Whole electrons as constraints: phosgene (COCl₂) as the C–O bond stretches, (8e, 8o)

The model geometry is planar C2v, with these bond lengths in Å: each C–Cl 1.73; C–O 1.18. Angle: Cl1–C–Cl2 112°. From there C–O is set to r = 1.18, 2.4, 2.9 and 3.8 Å, the pieces moving rigidly. At each point H is the Coulomb Hamiltonian of 8 electrons in the 8 active orbitals of a ¹A₁ CASSCF/cc-pVDZ solution, with 20 inner orbitals (9 a₁, 2 a₂, 2 b₁, 7 b₂) kept full. This finite model is defined by its integrals in double precision, and its lower bounds say nothing about the continuum.

The active orbitals are rotated to diagonalize their Löwdin population on one side of the bond, A (Cl1, C and Cl2), assigned to A if that exceeds ½, and made natural within each side. At 3.8 Å, A has orbitals 1, 2, 3, 4, 5 and 6 of these (C2v labels):
1 (a₁): σ(C–Cl); Cl 3p 51%, C 2s 41%
2 (b₂): σ(C–Cl); Cl 3p 63%, C 2p 36%
3 (a₁): on C; C 2p 54%, C 2s 32%
4 (b₁): C 2pπ
5 (a₁): σ*(C–Cl); Cl 3p 41%, C 2p 30%
6 (b₂): σ*(C–Cl); C 2p 53%, Cl 3p 34%
7 (a₁): O 2p
8 (b₁): O 2pπ

E(r) is H's lowest singlet eigenvalue, in millihartree (mEh) from −1031.846 hartree, and the stretching energy is E(3.8 Å) − E(1.18 Å). Do the density-matrix lower bounds share out fractions of an electron, and what does it buy to forbid that?

Energy bounds are rounded outwards (lower ones down, upper ones up). The gaps and percentages that follow come from the printed numbers.

⟨H⟩ is linear in the one- and two-electron density matrices (the moments), so its minimum under conditions that every state obeys is a lower bound, here certified in interval arithmetic. The minimizing moments are called the optimum. With annihilators a, occupations n = a†a and their total N, ⟨B†B⟩ ≥ 0 for any linear combination B of monomials aa (D), a†a† (Q) or a†a (G). For aaa (T1) or a†aa (T2), the three-electron terms cancel in ⟨B†B + BB†⟩ ≥ 0. The moments are spin-invariant, and obey the sum rules ⟨X(N − 8)⟩ = ⟨XS_z⟩ = 0 for X = 1 or a†a.

A count K, meaning a sum of occupations with integer coefficients, has integer eigenvalues, so ⟨(K − j)(K − j − 1)⟩ ≥ 0 for every whole j. This cut is linear in the moments. It says that if ⟨K⟩ has the fractional part f, then K's variance is at least f(1 − f), where G only asks for 0.

Full CI gives a numerically exact trial state Ψ, and a stretching energy of 262.262 mEh. Each lower bound below is followed by its gap to the trial energy, as a share of that. N_A counts the active electrons on A, and is listed by its mean and variance (rounded and uncertified). A ! marks a variance that no state could have.
r | E ≤ | N_A in Ψ | E ≥ by DQG | its N_A | E ≥ by DQG+T1+T2 | its N_A
1.18 Å | −0.018 | 5.571, 0.625 | −13.38 (5.1%) | 5.572, 0.604 | −0.413 (0.15%) | 5.571, 0.623
2.4 Å | 250.730 | 5.972, 0.073 | 228.1 (8.6%) | 5.942, 0.077 | 248.855 (0.71%) | 5.958, 0.073
2.9 Å | 260.256 | 5.998, 0.013 | 242.65 (6.7%) | 5.980, 0.017 ! | 259.491 (0.29%) | 5.994, 0.013
3.8 Å | 262.244 | 6.000, 0.001 | 246.71 (5.9%) | 5.990, 0.001 ! | 261.764 (0.18%) | 5.999, 0.001
So at 3.8 Å, DQG shares the charge between the sides as no state or mixture of states could.

At 3.8 Å, Ψ has the leading weights |22110011⟩ 0.968, |11111111⟩ 0.0087, |20110211⟩ 0.0048, |02112011⟩ 0.0041 (digits are occupations), and the mean occupations 1.97, 1.97, 1.00, 1.00, 0.03, 0.03, 1.00, 1.00. The DQG optimum has 1.96, 1.96, 1.02, 0.97, 0.04, 0.04, 1.01, 1.01. A search over coefficients 0 and ±1 now adds, at first one at a time, cuts that are violated by over 0.001 (n with no arrow counts both spins). Each line describes the optimum under the cuts above it, only the first few are shown, and a sum marked ≈ was taken before rounding. From DQG, each line's cut is the best of up to six tried, except an opening one for N_A.

From DQG, where E ≥ 246.71:
K = N_A = n₁ + n₂ + n₃ + n₄ + n₅ + n₆ has the mean 5.9896 and the variance 0.0012, below 0.9896×0.0104 = 0.0103 (in Ψ, 6.0000 and 0.0005). Imposing ⟨(K − 5)(K − 6)⟩ ≥ 0 gives E ≥ 246.81, with 0.6% of the gap closed.
K = n₅↑ + n₆↑ + n₈↑ − n₅↓ − n₆↓ has the mean 0.500 and the variance 0.233, below 0.500×0.500 = 0.250 (in Ψ, 0.500 and 0.257). Imposing ⟨K(K − 1)⟩ ≥ 0 gains next to nothing.
K = n₂↑ + n₄↓ + n₆↑ + n₈ − n₂↓ − n₆↓ has the mean 1.491 and the variance 0.236, below 0.491×0.509 = 0.250 (in Ψ, 1.500 and 0.269). Imposing ⟨(K − 1)(K − 2)⟩ ≥ 0 gives E ≥ 246.87, with 1.0% of the gap closed so far.

At 2.4 Å, the orbitals are 1 [σ(C–Cl), a₁], 2 [σ(C–Cl), b₂], 3 [on C, a₁], 4 [C 2pπ, b₁], 5 [σ*(C–Cl), a₁], 6 [σ*(C–Cl), b₂], 7 [O 2pπ, b₁] and 8 [O 2p, a₁], with the first 6 on A. Ψ has the leading weights |22110011⟩ 0.888, |22010012⟩ 0.039, |22210010⟩ 0.021, |22100021⟩ 0.0087, and the mean occupations 1.97, 1.97, 0.99, 0.98, 0.03, 0.03, 1.01, 1.01. The DQG optimum has 1.96, 1.96, 1.02, 0.93, 0.04, 0.04, 1.04, 1.02.

From DQG, where E ≥ 228.1:
K = n₁↑ + n₄ + n₇ − n₃ − n₈ has the mean 0.980 + 0.925 + 1.040 − 1.019 − 1.018 ≈ 0.907 and, from its terms' variances and covariances, the variance 0.020 + 0.073 + 0.046 + 0.094 + 0.092 + 2(−0.008 + 0.001 − 0.004 + 0.001 − 0.054 + 0.037 − 0.038 − 0.029 + 0.030 − 0.091) ≈ 0.016, below 0.907×0.093 = 0.084 (in Ψ, 0.984 and 0.036). Imposing ⟨K(K − 1)⟩ ≥ 0 gives E ≥ 228.2, with 0.4% of the gap closed.
K = n₃ + n₇ + n₈ has the mean 3.073 and the variance 0.044, below 0.073×0.927 = 0.068 (in Ψ, 3.017 and 0.026). Imposing ⟨(K − 3)(K − 4)⟩ ≥ 0 gives E ≥ 228.5, with 1.8% of the gap closed so far.
K = n₃↑ + n₄↑ + n₇↑ + n₈↑ − n₃↓ − n₄↓ − n₈↓ has the mean 0.517 and the variance 0.226, below 0.517×0.483 = 0.250 (in Ψ, 0.507 and 0.261). Imposing ⟨K(K − 1)⟩ ≥ 0 gives E ≥ 228.7, with 2.7% of the gap closed so far.
K = n₃↑ + n₆↑ + n₈↑ − n₄↓ − n₇↓ has the mean 0.039 and the variance 0.021, below 0.039×0.961 = 0.037 (in Ψ, 0.015 and 0.021). Imposing ⟨K(K − 1)⟩ ≥ 0 gives E ≥ 228.8, with 3.1% of the gap closed so far.
K = n₁↑ + n₄↑ + n₆↓ − n₁↓ − n₆↑ has the mean 0.4739 and the variance 0.2409, below 0.4739×0.5261 = 0.2493 (in Ψ, 0.4922 and 0.2726). Imposing ⟨K(K − 1)⟩ ≥ 0 gives E ≥ 228.9, with 3.5% of the gap closed so far.

The lower bounds after up to 52 such cuts each (at most 12 a round), with the share of each gap that the cut for N_A alone closes, and that all of them close (– if the search found none violated by over 0.001 at the start, or there was no gap):
r | DQG and cuts | N_A alone | all cuts | DQG+T1+T2 and cuts | N_A alone | all cuts
1.18 Å | −13.16 (5.0%) | – | 1.6% | −0.413 (0.15%) | – | –
2.4 Å | 229.1 (8.2%) | – | 4.4% | 248.855 (0.71%) | – | –
2.9 Å | 243.58 (6.4%) | 0.1% (E ≥ 242.66) | 5.3% | 259.491 (0.29%) | – | –
3.8 Å | 247.65 (5.6%) | 0.6% (E ≥ 246.81) | 6.1% | 261.764 (0.18%) | – | –

At 3.8 Å, DQG with cuts (6.5 s, the whole search included) is still looser than DQG+T1+T2 without (2.0 s). In this orbital space the stretching energy is at least 246.71 − (−0.018) = 246.728 mEh by DQG, and at least 261.764 − (−0.018) = 261.782 by DQG+T1+T2.